A donor and its image at an impenetrable interface

Let r₁ and r₂ be the distances from z = −3 and z = 3 on the axis. An electron is kept to z > 0, with ψ = 0 on the boundary and H = −½∇² − 0.8/r₁ − 1/r₂ (its own image is neglected), in effective atomic units. Enclose E, the lowest level with L_z = 1, in the 3D continuum.

Bounds are rounded outwards (lower ones down, upper ones up), as are the least and greatest ratios before they are added. Gaps come from the printed numbers.

Removing the wall and merging the charges gives E ≥ −81/200. Dropping the image and moving the wall up to the nucleus instead gives E ≤ −1/18.

With ξ, η = (r₁ ± r₂)/6 and ψ = (x + iy) f(ξ)g(η), 2r₁r₂(H − ε)ψ/ψ = α(ξ) + β(η), where
  αf = (1 − ξ²)f″ − 4ξf′ − (18εξ² + 10.8ξ)f,
  βg = (η² − 1)g″ + 4ηg′ + (18εη² − 1.2η)g.
For positive f and g that vanish at the wall, min α + min β ≥ 0 proves E ≥ ε, and max α + max β ≤ 0 proves E ≤ ε, since (H − ε)ψ/ψ then has one sign (Barta). Write ε = −p²/18. Put t = (ξ − 1)/(ξ + 1) in f and η = 1 − t in g, with derivatives in t from now on. The form f = e^(−pξ)(ξ + 1)^σ u(t), with σ = 5.4/p − 2, keeps α bounded. When a quotient's numerator and denominator are expanded in t^j(1 − t)^(n − j), it is a weighted mean of the ratios of their coefficients.

At p = 1.92:
  αu = −(t − 2t² + t³)u″ − (2 − 8.055t − 1.625t²)u′ − (1.0586 + 1.47265625t)u,
  u = 5 + t,
  α = (−7.293 − 0.36688125t + 0.15234375t²)/(5 + t),
  with ratios −7.293/5 ≈ −1.459, −14.95288125/11 ≈ −1.359, −7.5075375/6 ≈ −1.251.
  βg = −(2t − t²)g″ − (4 − 4t)g′ − (4.8864 − 8.5728t + 3.6864t²)g, and a finite β needs g″(1) = 0,
  g = (1 − t)(14 − 9t + 7t² − 3t³ + t⁴) = 14 − 23t + 16t² − 10t³ + 4t⁴ − t⁵,
  β = (23.5904 − 28.0032t + 45.0304t² − 24.1536t³ − 16.4096t⁴ + 19.632t⁵ − 3.6864t⁶)/(14 − 9t + 7t² − 3t³ + t⁴),
  with ratios 23.5904/14 ≈ 1.685, 113.5392/75 ≈ 1.514, 258.8704/172 ≈ 1.505, 347.744/215 ≈ 1.617, 255.136/154 ≈ 1.657, 96/60 ≈ 1.600, 16/10 ≈ 1.600.
Since −1.46 + 1.50 > 0, E ≥ −0.20480.

At p = 1.89:
  49αu = −(49t − 98t² + 49t³)u″ − (98 − 384.44t − 84t²)u′ − (67.7271 + 78t)u,
  u = 5 + t,
  α = (−436.6355 − 73.2871t + 6t²)/[49(5 + t)],
  with ratios −436.6355/245 ≈ −1.782, −946.5581/539 ≈ −1.756, −503.9226/294 ≈ −1.714.
  βg = −(2t − t²)g″ − (4 − 4t)g′ − (4.7721 − 8.3442t + 3.5721t²)g,
  g = (1 − t)(18 − 11t + 8t² − 3t³ + t⁴) = 18 − 29t + 19t² − 11t³ + 4t⁴ − t⁵,
  β = (30.1022 − 25.3113t + 31.7392t² − 11.637t³ − 18.3815t⁴ + 19.0605t⁵ − 3.5721t⁶)/(18 − 11t + 8t² − 3t³ + t⁴),
  with ratios 30.1022/18 ≈ 1.672, 155.3019/97 ≈ 1.601, 356.7157/223 ≈ 1.600, 464.2508/279 ≈ 1.664, 335.5627/200 ≈ 1.678, 128.4/78 ≈ 1.646, 22/13 ≈ 1.692.
Since −1.71 + 1.70 < 0, E ≤ −0.19845.

Polynomials fitted to flatten α and β do better, and are checked exactly. Numerical solutions guide the fits and each ε. The ranges are taken at ε ≈ E, and gaps are relative to the free level's binding 1/8 for charge 1.
degree | range of α | range of β | lower | upper | relative gap | seconds
2 | 1.8e-5 | 4.8 | −0.29 | −0.15 | 1.1 | 0.2
3 | 3.0e-7 | 0.24 | −0.2058 | −0.1999 | 0.047 | 0.1
4 | 1.1e-8 | 0.20 | −0.2033 | −0.1989 | 0.035 | 0.1
6 | 4.2e-11 | 0.0051 | −0.20116 | −0.20105 | 8.8e-4 | 0.1
8 | 3.7e-13 | 1.9e-4 | −0.2011075 | −0.2011034 | 3.3e-5 | 0.2
11 | 2.1e-15 | 1.4e-6 | −0.201105469 | −0.201105437 | 2.6e-7 | 0.2
α and β approach the separation constants −1.615 and 1.615 (uncertified).

Varying the nucleus's z:
nucleus's z | lower | upper
2.1 | −0.19965 | −0.19964
2.7 | −0.20129 | −0.20128
3 | −0.20111 | −0.20110
4.2 | −0.19627 | −0.19626